Choosing N-representability conditions beyond P, Q and G: 6 electrons in 5 orbitals of the molecule CSC(=O)CF

The molecule C₃H₅FOS (SMILES CSC(=O)CF, with its heavy atoms numbered from the left). Bond lengths in Å: C1–S 1.81; C1–H9 1.08. We keep 6 electrons in 5 localized RHF/6-31G orbitals, and freeze the other 50. Filled in the mean field: 1 = σ(C1–S), 2 = σ(C1–H9), 3 = p(S). Empty: 4 = σ*(C1–S), 5 = σ*(C1–H9).

H = Σ h_pq E_pq + ½ Σ (pq|rs)(E_pq E_rs − δ_qr E_ps), where E_pq = a_p†a_q + b_p†b_q, and a and b annihilate up and down electrons. Our bounds are for this finite model, defined by these rounded integrals, with h_pq = h_qp, (pq|rs) = (qp|rs) = (rs|pq) and all others zero. Repulsion integrals under 5 were replaced by their mean field. All energies are in millihartree.
h11 = −2775, h22 = −2582, h33 = −2048, h44 = −2045, h55 = −1687, h12 = −151, h13 = 24, h14 = −86, h15 = −43, h23 = 48, h24 = −85, h25 = −191, h35 = 8, h45 = −49
(11|11) = 582, (11|22) = 380, (11|33) = 380, (11|44) = 515, (11|55) = 376, (22|22) = 687, (22|33) = 227, (22|44) = 398, (22|55) = 634, (33|33) = 449, (33|44) = 357, (33|55) = 224, (44|44) = 507, (44|55) = 396, (55|55) = 635
(12|12) = 17, (13|13) = 25, (14|14) = 129, (15|15) = 15, (24|24) = 22, (25|25) = 157, (34|34) = 17, (45|45) = 20
(11|12) = 22, (11|14) = 22, (11|15) = 5, (11|23) = −10, (11|24) = 28, (11|25) = 79, (11|45) = 7, (22|12) = 18, (22|13) = −12, (22|14) = 109, (22|15) = 23, (22|23) = 5, (22|24) = 6, (22|35) = −16, (22|45) = 8, (33|12) = 5, (33|14) = −78, (33|24) = 16, (33|25) = 23, (33|35) = 12, (33|45) = 5, (44|12) = 16, (44|14) = 48, (44|23) = −6, (44|24) = 19, (44|25) = 92, (55|12) = 11, (55|13) = −8, (55|14) = 111, (55|15) = 17, (55|23) = 5, (55|25) = −19, (55|35) = −17
(12|13) = −7, (12|14) = 9, (12|15) = 13, (12|24) = 17, (12|25) = 9, (12|45) = 15, (13|15) = −6, (13|34) = −18, (13|45) = −5, (14|25) = 44, (14|35) = −9, (15|24) = 14, (15|25) = −6, (15|45) = 16, (23|25) = −6, (24|25) = 6, (24|45) = 18, (25|45) = −6

How cheaply can we bound the energy E of the lowest singlet to within 0.2? The variational 2-RDM (two-electron reduced density matrix) lower bound, or bootstrap, is a semidefinite program. Its unknowns are the one- and two-body moments (expectation values), and it minimizes ⟨H⟩ under conditions that the true state meets. The moments that it finds, the minimizer, need not be those of any state. They can be taken real, and averaged over spin rotations. We start with the sum rules ⟨N⟩ = 6, ⟨E_pq N⟩ = 6⟨E_pq⟩ and ⟨S²⟩ = 0, and with ⟨O†O⟩ ≥ 0 for every O that removes two electrons (the P condition), adds two (Q) or moves one (G). At each step we try further conditions, going on to larger ones, up to a limit, if none gains much. We shortlist them by their results, and from that list keep the cheapest that meets the target, or else the cheapest that gains at least half as much as the best.

For orbital 1, say, n1 = E11, m1 = 2 − n1, S1 is its spin, and z1, s1 and d1 project on zero, single and double occupation. A configuration lists the number of electrons in each orbital. The upper bound comes from a truncated configuration-interaction (CI) trial state, here CI in the configurations 22200, 02220, 20202, 11211, 22020, 20220, 11202, 12111, 00222, 11220, 12210 and 02202, at −9257.956. Its main configurations, with their weights rounded down, are 22200 98.1%, 02220 0.83%, 20202 0.79%, 11211 0.16%. We build several such states with the help of full CI, which is affordable here, and pick one with a small error. Full CI also guides the search, by showing how much is left to gain. Numbers are computed in floating point unless they are called proved. Proved bounds are rounded outwards. Unproved energies and gains can be off by 1 in their last digit, as we round them so that they add up. Working uses the printed numbers, an expectation value given without working uses the unrounded moments, and a 0 may be a small number rounded.

Step 1. P, Q and G give −9259.014, which leaves a gap of 1.058. We show a few of the moments, rounded, in units of 10⁻⁵. We mostly pick ones that differ a lot from the trial state's, or that a test below depends on.
moment | meaning | trial state | minimizer
d4 | σ*(C1–S) doubly occupied | 884 | 964
z2 | σ(C1–H9) empty | 821 | 892
m2n4 | holes in σ(C1–H9) times electrons in σ*(C1–S) | 267 | 557
n4n5 | electrons in σ*(C1–S) times electrons in σ*(C1–H9) | 203 | 543
S2·S4 | spin correlation of σ(C1–H9) and σ*(C1–S) | 40 | 50
S2·S5 | spin correlation of σ(C1–H9) and σ*(C1–H9) | −73 | −66
E52² | a pair from σ(C1–H9) to σ*(C1–H9) | −17873 | −18499
Against the trial state, the minimizer changes the terms of H that move no electrons by +1.26. Among the others, it saves most on moving a pair from σ(C1–H9) to σ*(C1–H9) (−0.98), then a pair from σ(C1–S) to σ*(C1–S) (−0.76).
With K = n4 + n5 electrons excited, ⟨K(K − 1)⟩/⟨K⟩ would be 1 for double excitations alone. It is 1.02 in the trial state and 1.23 in the minimizer, whose excitations come in larger bunches.

Erdahl's T1 condition is ⟨O†O + OO†⟩ ≥ 0 for any sum O of products of three annihilators. The three-body terms cancel. T2 is like T1, but for products of a creator followed by two annihilators. The negative eigenvalues of the whole T1 matrix, over spin orbitals, add up to −1159 in those units, with most weight on products of the orbitals 245 (20%), 124 (14%), 125 (14%) and 145 (13%). Those of T2 add up to −7138, led by 1†25 (7%), 4†14 (6%), 4†25 (6%) and 5†14 (5%).

To find the numbered tests, we scan thousands of simple inequalities at the minimizer, and pick a few that it breaks, favouring short ones with a large estimated gain. For contrast, we sometimes add one that it meets.

(1) X = n5 − m2, the electrons in σ(C1–H9) and σ*(C1–H9) less 2, takes integer values, so X² ≥ X.
⟨X⟩ = ⟨n5 − m2⟩ = 1898 − 1880 = 18
⟨X²⟩ = ⟨m2 + n5 + 2 z2 + 2 d5 − 2 m2n5⟩ = 1880 + 1898 + 2(892) + 2(894) − 2(3655) = 40
⟨½X(X − 1)⟩ = ½(40) − ½(18) = 11, so it holds. The trial state gives 54.

(2) W = S1·S4 − S2·S4 vanishes unless σ*(C1–S) has an unpaired electron. If only orbital 1 has one too, W ≥ −¾, and if only 2 has, W ≥ −¼. If both have, W is 0 in the quartet and ±½√3 in the doublets. So, rounding down, W ≥ −⅞ s4.
⟨⅞ s4 + S1·S4 − S2·S4⟩ = ⅞(92) + (−80) − 50 = −49.5, which is impossible. The trial state gives 29.2. Mixing in 49.5/78.7 ≈ 63% of the trial state would repair it, so alone it can close at most that much of the gap.

(3) The spin of σ(C1–H9) can't pair fully with σ(C1–S) and σ*(C1–H9) at once. They have spin j ≤ 1, and its product with a spin ½ is at least −(j + 1)/2. So S2·(S1 + S5) ≥ −s2.
⟨s2 + S1·S2 + S2·S5⟩ = 96 + (−67) + (−66) = −37, which is impossible. The trial state gives 5.1.

(4) This tests the amplitude for moving two electrons from σ(C1–H9) and σ*(C1–S) to σ(C1–S) and σ*(C1–H9) with the T2 operators u = E45a2, v = E12a2 and w = E54a2, writing (u,v) for ⟨u†v + vu†⟩.
(u,u) = ⟨n5 + ½ m2n4 − ½ m2n5 − ½ n4n5 − 2 S4·S5⟩ = 1898 + ½(557) − ½(3655) − ½(543) − 2(−39) = 155.5
(v,v) = ⟨½ m1 + z2 − ½ m1m2⟩ = ½(1959) + 892 − ½(459) = 1642
(w,w) = ⟨n4 − ½ m2n4 + ½ m2n5 − ½ n4n5 − 2 S4·S5⟩ = 2020 − ½(557) + ½(3655) − ½(543) − 2(−39) = 3375.5
(u,v) = ⟨½ E12E54⟩ = ½(−1470) = −735
(u,w) = ⟨E54²⟩ = 358
(v,w) = ⟨½ E21E54⟩ = ½(−97) = −48.5
For O = 7u + 3v − w, (O,O) = 49(155.5) + 9(1642) + 3375.5 + 42(−735) − 14(358) − 6(−48.5) = −9818, which is impossible. The trial state gives 2356. So alone it can close at most 9818/12174 ≈ 81% of the gap.

Braces limit O to some orbitals. Three sets in braces give the orbitals for each of O's three factors. Doublet or quartet limits O to that spin. We can ask that a few orbitals have a positive reduced density matrix, with only the electron numbers and spins that the other orbitals can complete. Its higher moments are new unknowns, shared with any other condition on those orbitals.
A condition's cost is its number of Lagrange multipliers: one for an equation or inequality, and r(r + 1)/2 for each spin block with r rows, which makes 1000 for P, Q and G. Its least eigenvalue is that of its matrix at the current minimizer, in the moments' units, with a row for each distinct product of operators. Its gain is the rise in the bound when we add it and solve again. A density matrix has a row for each allowed state. Higher moments are chosen to make the least eigenvalue as large as possible, even where kept conditions share them.
To search for good orbitals for a type of condition, we estimate the gains of many choices, solve with up to three of the most promising, and list the best. Other candidates may just take the orbitals of a numbered test. In all we solve with 16 conditions, and list 11.
condition | cost | least eigenvalue | gain
(3) alone | 1 | – | 0.040
(2) alone | 1 | – | 0.046
(4) alone | 1 | – | 0.195
(4) with any coefficients | 6 | −174 | 0.198
density matrix of {2,5} | 15 | 0.84 | 0.000
T2 on {2,4} | 39 | −24 | 0.015
T1 on {1,2}{4,5}{4,5} | 39 | −99 | 0.496
quartet T1 | 55 | 0 | 0.000
(2) for every choice of orbitals | 60 | – | 0.056
density matrix of {1,2,5} | 91 | −6.2 | 0.437
T1 on {1,2,4,5} | 220 | −102 | 0.674
We keep T1 on {1,2}{4,5}{4,5}, and the gap falls to 0.562.

Step 2.
moment | meaning | trial state | minimizer
d5 | σ*(C1–H9) doubly occupied | 821 | 840
m3n5 | holes in p(S) times electrons in σ*(C1–H9) | 8 | 175
n4n5 | electrons in σ*(C1–S) times electrons in σ*(C1–H9) | 203 | 488
S1·S5 | spin correlation of σ(C1–S) and σ*(C1–H9) | 39 | 58
E51E42 | electrons from σ(C1–S) to σ*(C1–H9) and from σ(C1–H9) to σ*(C1–S) | −399 | −1298

The negative eigenvalues of T1 add up to −519, led by 125 (21%), 124 (12%), 245 (11%) and 355 (10%). Those of T2 add up to −4013, led by 2†35 (8%), 5†25 (6%), 4†25 (6%) and 1†25 (5%).

(5) The spin of σ(C1–S) can couple to σ*(C1–H9) only while that holds one electron, and S1·S5 is −¾ in a singlet and ¼ in a triplet. So S1·S5 ≤ ¼ s5.
⟨¼ s5 − S1·S5⟩ = ¼(166) − 58 = −16.5, which is impossible. The trial state gives 2.8. So alone it can close at most 16.5/19.3 ≈ 85% of the gap.

(6) The spin of σ*(C1–H9) can't pair fully with σ(C1–H9) and σ*(C1–S) at once. They have spin j ≤ 1. So S5·(S2 + S4) ≥ −s5.
⟨s5 + S2·S5 + S4·S5⟩ = 166 + (−69) + (−120) = −23, which is impossible. The trial state gives 9.1. So alone it can close at most 23/32.1 ≈ 72% of the gap.

We solve with 13 conditions, and list 9.
condition | cost | least eigenvalue | gain
(5) alone | 1 | – | 0.010
(6) alone | 1 | – | 0.017
(5) for every choice of orbitals | 20 | – | 0.012
(6) for every choice of orbitals | 30 | – | 0.017
T1 on {1,2,5} | 37 | −20 | 0.029
T2 on {2,3} | 39 | −3.6 | 0.000
quartet T1 | 55 | 0 | 0.000
T1 on {2}{4,5}{1,2,3} | 65 | −26 | 0.043
T1 on {1,2,4,5} | 220 | −43 | 0.178
We keep T1 on {1,2,4,5}, and the gap falls to 0.384.

Step 3. The unit is now 10⁻⁴.
moment | meaning | trial state | minimizer
m1m2 | holes in σ(C1–S) times holes in σ(C1–H9) | 21 | 26
m2n5 | holes in σ(C1–H9) times electrons in σ*(C1–H9) | 341 | 350
m3n5 | holes in p(S) times electrons in σ*(C1–H9) | 1 | 11
n4n5 | electrons in σ*(C1–S) times electrons in σ*(C1–H9) | 20 | 33
E51E42 | electrons from σ(C1–S) to σ*(C1–H9) and from σ(C1–H9) to σ*(C1–S) | −40 | −110

The negative eigenvalues of T1 add up to −25, led by 144 (14%), 225 (10%), 125 (10%) and 355 (9%). Those of T2 add up to −235, led by 4†25 (6%), 2†35 (5%), 1†25 (5%) and 5†25 (5%).

(7) This tests the amplitude for moving a pair from σ(C1–S) to σ(C1–H9) with the T2 operators u = E15a2, v = E12a5, w = E21a5 and x = E25a1.
(u,u) = ⟨m2 − ½ m1m2 + ½ m1n5 − ½ m2n5 − 2 S1·S5⟩ = 2
(v,v) = ⟨m2 − ½ m1m2 + ½ m1n5 − ½ m2n5 − 2 S1·S2⟩ = 36
(w,w) = ⟨m1 − ½ m1m2 − ½ m1n5 + ½ m2n5 − 2 S1·S2⟩ = 364
(x,x) = ⟨m1 − ½ m1m2 − ½ m1n5 + ½ m2n5 − 2 S2·S5⟩ = 353
(u,v) = ⟨−½ m2 + ¼ m1m2 − ¼ m1n5 + ¼ m2n5 + S1·S2 + S1·S5 − S2·S5⟩ = −6
(u,w) = ⟨−½ E21²⟩ = −13
(u,x) = ⟨−½ E21²⟩ = −13
(v,w) = ⟨E21²⟩ = 26
(v,x) = ⟨−½ E21²⟩ = −13
(w,x) = ⟨−½ m1 + ¼ m1m2 + ¼ m1n5 − ¼ m2n5 + S1·S2 − S1·S5 + S2·S5⟩ = −194
For O = 13u + 2v + w + x, (O,O) = 169(2) + 4(36) + 364 + 353 + 52(−6) + 26(−13) + 26(−13) + 4(26) + 4(−13) + 2(−194) = −125, which is impossible. The trial state gives 259. So alone it can close at most 125/384 ≈ 33% of the gap.

We solve with 15 conditions, and list 9.
condition | cost | least eigenvalue | gain
(7) alone | 1 | – | 0.004
T2 on {3,5} | 39 | −0.03 | 0.000
quartet T1 | 55 | 0 | 0.000
(7) for every choice of orbitals | 60 | – | 0.004
T1 on {2}{4,5}{1,2,3} | 65 | −0.46 | 0.008
T1 on {4,5}{2,3,4}{2,3,5} | 181 | −1.2 | 0.037
T1 on {1,2,3,4} | 220 | −1.8 | 0.054
quartet T2 on {1,4,5}†{1,3,4,5}{2,3,4,5} | 465 | −1.7 | 0.136
T1 on {1,2}{1,3,4,5}{2,3,4,5} | 573 | −2.0 | 0.161
We keep quartet T2 on {1,4,5}†{1,3,4,5}{2,3,4,5}, and the gap falls to 0.248.

Step 4. The unit is now 10⁻⁵.
moment | meaning | trial state | minimizer
m3 | holes in p(S) | 47 | 72
n4 | electrons in σ*(C1–S) | 1942 | 1986
m3n5 | holes in p(S) times electrons in σ*(C1–H9) | 8 | 40
E52² | a pair from σ(C1–H9) to σ*(C1–H9) | −17873 | −17953
E41E52 | electrons from σ(C1–S) to σ*(C1–S) and from σ(C1–H9) to σ*(C1–H9) | −6722 | −6895
Against the trial state, the minimizer changes the terms of H that move no electrons by +0.549. Among the others, it saves most on moving two electrons from σ(C1–S) and σ(C1–H9) to σ*(C1–S) and σ*(C1–H9) (−0.137), then a pair from σ(C1–H9) to σ*(C1–H9) (−0.125), then two electrons from σ(C1–S) and p(S) to σ*(C1–S) and σ*(C1–H9) (−0.084).

The negative eigenvalues of T1 add up to −85, led by 145 (17%), 144 (14%), 255 (13%) and 245 (11%). Those of T2 add up to −683, led by 4†25 (6%), 2†14 (6%), 1†25 (5%) and 5†25 (5%).

We solve with 9 conditions, and list 5.
condition | cost | least eigenvalue | gain
quartet T1 | 55 | 0 | 0.000
T1 on {1,2,3,4} | 220 | −3.9 | 0.004
T2 on {1,2,4} | 423 | −3.3 | 0.001
T1 on {1,4}{1,2,3,5}{2,3,4,5} | 573 | −7.4 | 0.045
T1 on {1,2}{1,3,4,5}{2,3,4,5} | 573 | −12 | 0.047
The last addition has cut the gain of T1 on {1,2,3,4} from 0.054 to 0.004. We keep T1 on {1,2}{1,3,4,5}{2,3,4,5}, and the gap falls to 0.201.

Step 5.
moment | meaning | trial state | minimizer
m3 | holes in p(S) | 47 | 66
n4 | electrons in σ*(C1–S) | 1942 | 1979
m3n5 | holes in p(S) times electrons in σ*(C1–H9) | 8 | 37
E41² | a pair from σ(C1–S) to σ*(C1–S) | −18264 | −18336
E52² | a pair from σ(C1–H9) to σ*(C1–H9) | −17873 | −17960

The negative eigenvalues of T1 add up to −28, led by 145 (21%), 345 (14%), 245 (10%) and 125 (9%). Those of T2 add up to −466, led by 1†14 (5%), 5†25 (5%), 4†14 (5%) and 1†35 (5%).

We solve with 9 conditions, and list 5.
condition | cost | least eigenvalue | gain
quartet T1 | 55 | 0 | 0.000
T1 on {1,2,3,4} | 220 | 1.0 | 0.000
T2 on {1,2,4} | 423 | −0.07 | 0.000
T1 on {2,5}{1,2,4,5}{1,3,4,5} | 510 | −3.1 | 0.015
T1 on {1,4}{1,2,3,5}{2,3,4,5} | 573 | −2.2 | 0.010
We keep T1 on {2,5}{1,2,4,5}{1,3,4,5}, and the gap falls to 0.186.

T2′ extends T2 by letting each of its two squares add its own single annihilators, on any of the same orbitals, to O.
These five additions cost 1807, and meet the target. Leaving out each addition in turn would lose 0.000, 0.000, 0.015, 0.026 and 0.015. So T1 on {1,2,4,5}, the costliest that the target can spare, could now be dropped, which would save 220 and leave a gap of 0.186. For comparison, P, Q and G would leave 0.175 with all of T1 at a cost of 875, or 0.109 with all of T2′ at a cost of 10455.

For the conditions that we kept, the Lagrange multipliers write H as a constant plus terms with nonnegative expectation values (a sum-of-squares certificate, too long to print). Rounding them and the trial state, checking in exact arithmetic and rounding the result outwards proves −9258.143 ≤ E ≤ −9257.956.
Evaluating the certificate in the trial state shows where the remaining gap is, rounded so as to add up: 0.012 in P, 0.027 in Q, 0.076 in G, 0.016 in quartet T2 on {1,4,5}†{1,3,4,5}{2,3,4,5}, 0.011 in T1 on {1,2}{1,3,4,5}{2,3,4,5} and 0.044 in T1 on {2,5}{1,2,4,5}{1,3,4,5}. The other conditions have under 0.001 each. Full CI gives −9258.063, so 0.107 of the gap is the trial state's own error.